Bounds on the spin states of two spin-3/2 ions joined by a ligand at 135°

The cluster has eight orbitals and 10 electrons, with model parameters in eV:
- ions A and B: orbitals d₁, d₂ and d₃ at ε = −11; U = 6, J = 1
- ligand L: orbitals x and y at ε = −6; U = 3, J = 0.6
Each atom has Σ εᵢnᵢ + U Σ nᵢ↑nᵢ↓, plus Kanamori's (U − 5J/2)nᵢnⱼ − 2J Sᵢ·Sⱼ + J(c†ᵢ↑c†ᵢ↓cⱼ↓cⱼ↑ + h.c.) for each pair of its orbitals. The hopping −t Σσ (c†ᵢσ cⱼσ + h.c.) has t = 1.11 for A(d₁)–L(x); t = −1.11 for B(d₁)–L(x); t = 0.46 for A(d₁)–L(y) and B(d₁)–L(y).

E(S) is this finite model's lowest energy with total spin S, measured from −60 eV, the rounded minimum without hopping. Which spin is lowest, and how much of the Hilbert space does a proof need?

Bounds are rounded outwards (lower ones down, upper ones up, after a tiny safety margin that can shift even round values). Unless stated otherwise, differences and percentages come from the printed numbers.

Write n(s) for an atom with n electrons and spin s. The atomic multiplets used below are
- A and B: 2(1) at −19; 2(0) at −17; 3(3/2) at −24; 3(1/2) at −21; 4(1) at −21; 4(0) at −19
- L: 2(1) at −10.8; 2(0) at −9.6 and −8.4; 3(1/2) at −12; 4(0) at −12

Sort the states of spin S into classes by the multiplet on each atom, merging classes that differ by a symmetry of the bond pattern. If a state's parts have lengths xₖ, then ⟨H⟩ ≥ Σ fₖxₖ² − 2Σ τₖₗxₖxₗ, where fₖ is class k's atomic energy and τₖₗ, for l < k, is the norm of the hopping between two classes. So this comparison matrix's lowest eigenvalue bounds E(S) from below. H also conserves the parity of the electron count in each of {A(d₁), L(x), L(y), B(d₁)}, A(d₂), A(d₃), B(d₂) and B(d₃), so each parity sector can have its own matrix, and E(S) is at least the least of their bounds. Numerically a lowest state lies in (even, odd, odd, odd, odd) for S = 0 and 3. There the matrix has 13 classes for S = 0 and three classes for S = 3.

class | A L B | f | τ to earlier rows, S = 0 | τ to earlier rows, S = 3 | x² at the bound, S = 0 | true weight
1 | 3(3/2) 4(0) 3(3/2) | 0 | – | – | 0.755 | 0.787
2 | 4(1) 3(1/2) 3(3/2) | 3 | 1.70 to 1 | 1.70 to 1 | 0.222 | 0.201
3 | 3(1/2) 4(0) 3(1/2) | 6 | – | no such state | 0.0002 | 0.00002
4 | 4(1) 3(1/2) 3(1/2) | 6 | 1.70 to 3 | no such state | 0.002 | 0.0005
5 | 4(1) 2(1) 4(1) | 7.2 | 0.981 to 2, 1.39 to 4 | 1.70 to 2 | 0.004 | 0.001
6 | 4(0) 3(1/2) 3(1/2) | 8 | 1.70 to 3 | no such state | 0.00001 | <10⁻⁵
7 | 4(1) 4(0) 2(1) | 8 | 1.39 to 2, 0.981 to 4 | no such state | 0.006 | 0.003
8 | 4(1) 2(0) 4(1) | 8.4 | 1.39 to 2, 0.981 to 4 | no such state | 0.006 | 0.005
9 | 4(1) 2(1) 4(0) | 9.2 | 1.20 to 4, 1.20 to 6 | no such state | 0.00004 | <10⁻⁵
10 | 4(1) 2(0) 4(1) | 9.6 | 1.39 to 2, 0.981 to 4 | no such state | 0.005 | 0.002
11 | 4(0) 4(0) 2(0) | 12 | 1.70 to 6 | no such state | <10⁻⁵ | <10⁻⁵
12 | 4(0) 2(0) 4(0) | 12.4 | 1.70 to 6 | no such state | <10⁻⁵ | <10⁻⁵
13 | 4(0) 2(0) 4(0) | 13.6 | 1.70 to 6 | no such state | <10⁻⁵ | <10⁻⁵

With their entries unrounded, the matrices' lowest eigenvalues are at least −0.9209 and −0.8317. Next, keep all states below a cut in f. Alone they give an upper bound. Keeping their coupling to the rest, whose own block is replaced by floors from its comparison matrix, gives a lower bound. For S = 0 the cuts keep 1, 13 and 348 of 1176 states. The last row is a verified diagonalization, and the others took 20 s in all.

method | E(0) | E(1) | E(2) | E(3)
classes by charge alone | ≥ −1.6636 | ≥ −1.6637 | ≥ −1.3622 | ≥ −0.8573
classes by multiplet | ≥ −0.9741 | ≥ −1.3665 | ≥ −1.3081 | ≥ −0.8573
classes by multiplet and parity | ≥ −0.9209 | ≥ −1.0888 | ≥ −1.0883 | ≥ −0.8317
cut at 1 eV | [−0.921, 0.001] | [−1.089, 0.001] | [−1.089, 0.001] | [−0.832, 0.001]
cut at 6 eV | [−0.921, −0.766] | [−1.058, −0.766] | [−0.8364, −0.7665] | [−0.7998, −0.7665]
cut at 10 eV | [−0.8573, −0.8572] | [−0.8482, −0.8481] | [−0.8295, −0.8294] | [−0.7998, −0.7997]
all states | [−0.85727, −0.85726] | [−0.84816, −0.84815] | [−0.82941, −0.82940] | [−0.79979, −0.79978]

For S = 0 the multiplet bound in the sector shown misses the last row's upper end by 0.06364 eV, or 7.4% of |E(0)|, which measures the gain from hopping. Making the true state's couplings between classes all negative accounts for 0.1% of the unrounded slack; that part is interference around loops of classes. The ground state is a singlet, and the triplet is 9.10 to 9.12 meV higher. Given its upper bound, the rows down to the cut at 10 eV already exclude the other spins shown. Comparing the bounds by multiplet and parity with each other would wrongly favour S = 1. Successive intervals from S = 0 are in the ratio 1 : 2.06 : 3.25, where a Heisenberg coupling gives 1 : 2 : 3 and pure double exchange gives equal ones.

With every hopping scaled, the bound by multiplet and parity and a numerical eigenvector give these brackets.

factor | E(0) | E(1) | E(2) | E(3) | width/|E(0)|
0.25 | [−0.05996, −0.05960] | [−0.0608, −0.0595] | [−0.0609, −0.0594] | [−0.05947, −0.05923] | 0.60%
0.5 | [−0.2377, −0.2324] | [−0.250, −0.231] | [−0.251, −0.229] | [−0.2304, −0.2271] | 2.3%
1.5 | [−1.987, −1.752] | [−2.613, −1.725] | [−2.512, −1.666] | [−1.657, −1.562] | 13%
2 | [−3.360, −2.829] | [−5.298, −2.782] | [−4.275, −2.672] | [−2.608, −2.429] | 19%